The one-dimensional soft-Coulomb model of [Li–He–H]²⁺

Four electrons on a continuous line repel by w(r) = 1/√(r² + 1), in atomic units. Fixed nuclei of charges 3, 2 and 1 at x = −3, 0 and 3 attract each with v(x) = −3/√((x + 3)² + 1) − 2/√(x² + 1) − 1/√((x − 3)² + 1). E is the lowest singlet, and E′ the lowest triplet. Nuclear repulsion is not included.

Bounds, including those on v, orbital energies and Onsager's cost, are rounded outwards (lower ones down, upper ones up). Gaps and the percentage recovered come from the printed numbers.

Cutting the line at ±12 with Neumann conditions can only lower E, and v ≥ −0.564 outside. With one, two, three or four electrons out there, their repulsion dropped and the rest bounded as below, the energy is at least −7.706 − 0.564 = −8.270, −5.782 − 2 × 0.564 = −6.910, −3.220 − 3 × 0.564 = −4.912 or −4 × 0.564 = −2.256. So a lower bound for |x| < 12 holds on the whole line, up to −8.270.

At the nuclei, v(−3) = −3 − 2/√10 − 1/√37 = −3.797, v(0) = −3/√10 − 2 − 1/√10 = −3.265 and v(3) = −3/√37 − 2/√10 − 1 = −2.126. Inside the cuts, orbitals 1 to 5 have energies of at least −3.220, −2.786, −2.208, −1.860, −1.525. Dropping w gives E ≥ −2 × 3.220 − 2 × 2.786 = −12.012.

Onsager: w is positive definite, so the four electrons with countercharges 1.7, 1.4 and 0.5 at −3, 0 and 3 have energy ≥ 0, self-terms included. In place of their repulsion, v becomes −1.3/√((x + 3)² + 1) − 0.6/√(x² + 1) − 0.5/√((x − 3)² + 1), at a cost of ½(4 + 1.7² + 1.4² + 0.5²)w(0) + 3.08w(3) + 0.85w(6) ≤ 5.664. The new levels inside the cuts give E ≥ −2 × 1.221 − 2 × 0.911 − 5.664 = −9.928, recovering 71% of w's effect (about 2.93).

A preliminary trial state gives E ≤ −9.07. Bazley's inequality w ≥ P[P(w + c)⁻¹P]⁻¹P − c holds for any projection P and shift c > 0. If P keeps the orbital products with energy under the cutoff −9.07 + 6c, all others stay at or above −9.07, and a finite matrix gives the bound. Projected singly, the pairs in the orbitals (1,1,2,2), even or odd under exchange, would trade means for harmonic means:
pair | number | ⟨w⟩ | 1/⟨1/(w + 0.1)⟩ − 0.1
(1,1) even | 1 | 0.732 | 0.663
(1,2) odd | 3 | 0.486 − 0.088 ≈ 0.398 | 0.363
(1,2) even | 1 | 0.486 + 0.088 ≈ 0.574 | 0.478
(2,2) even | 1 | 0.641 | 0.526
First order is about −12.012 + 0.732 + 3 × 0.398 + 0.574 + 0.641 ≈ −8.871. The cutoff −8.47 keeps 116 singlets and gives −9.090. The best trial state's main configurations in the first eight orbitals have these uncertified weights.
orbitals | energy | in that matrix's lowest state | in the best trial state
(1,1,2,2) | −2 × 3.220 − 2 × 2.786 = −12.012 | 0.7232 | 0.7194
(1,1,2,4) | −2 × 3.220 − 2.786 − 1.860 = −11.086 | 0.1159 | 0.1180
(1,1,2,3) | −2 × 3.220 − 2.786 − 2.208 = −11.434 | 0.1039 | 0.1043
(1,2,2,3) | −3.220 − 2 × 2.786 − 2.208 = −11.000 | 0.0431 | 0.0424
(1,2,2,5) | −3.220 − 2 × 2.786 − 1.525 = −10.317 | 0.0026 | 0.0028
(1,2,3,3) | −3.220 − 2.786 − 2 × 2.208 = −10.422 | 0.0019 | 0.0020
(1,2,3,4) | −3.220 − 2.786 − 2.208 − 1.860 = −10.074 | 0.0018 | 0.0018
all others | – | 0.0076 | 0.0093

Rayleigh–Ritz with walls at ±12 gives upper bounds, and gaps are relative to w's effect, 2.93.
c | cutoff | Neumann states | lower | upper | gap | time
0.1 | −8.47 | 116 | −9.090 | −9.076 | 0.48% | 0.15 s
0.3 | −7.27 | 375 | −9.0823 | −9.0780 | 0.15% | 0.31 s
0.5 | −6.07 | 973 | −9.0802 | −9.0784 | 0.061% | 1.1 s
So −9.0802 ≤ E ≤ −9.0784. The trial state has ⟨Σw⟩ ≈ 2.69 and largest natural occupations 1.992, 1.965, 0.032, 0.008, with 2.0143, 1.6642 and 0.3215 electrons nearest to x = −3, 0 and 3.

The same method encloses the other state.
state | bound without w (inside the cuts) | main orbitals and weight | lower | upper | minus E
lowest triplet | −11.434 | (1,1,2,4), 43% | −8.8260 | −8.8242 | [0.2524, 0.2560]

Moving the three nuclei gives:
spacings | nuclear repulsion | that plus E | E′ − E
2, 2 | 8w(2) + 3w(4) = 4.3053 | [−5.8887, −5.8865] | [0.3553, 0.3627]
2.5, 2.5 | 8w(2.5) + 3w(5) = 3.5595 | [−6.0174, −6.0130] | [0.2944, 0.3035]
3, 3 | 8w(3) + 3w(6) = 3.02302 | [−6.0572, −6.0553] | [0.2524, 0.2560]
3.5, 3.5 | 8w(3.5) + 3w(7) = 2.6220 | [−6.0703, −6.0660] | [0.2184, 0.2270]
4.5, 4.5 | 8w(4.5) + 3w(9) = 2.0667 | [−6.0708, −6.0659] | [0.1808, 0.1933]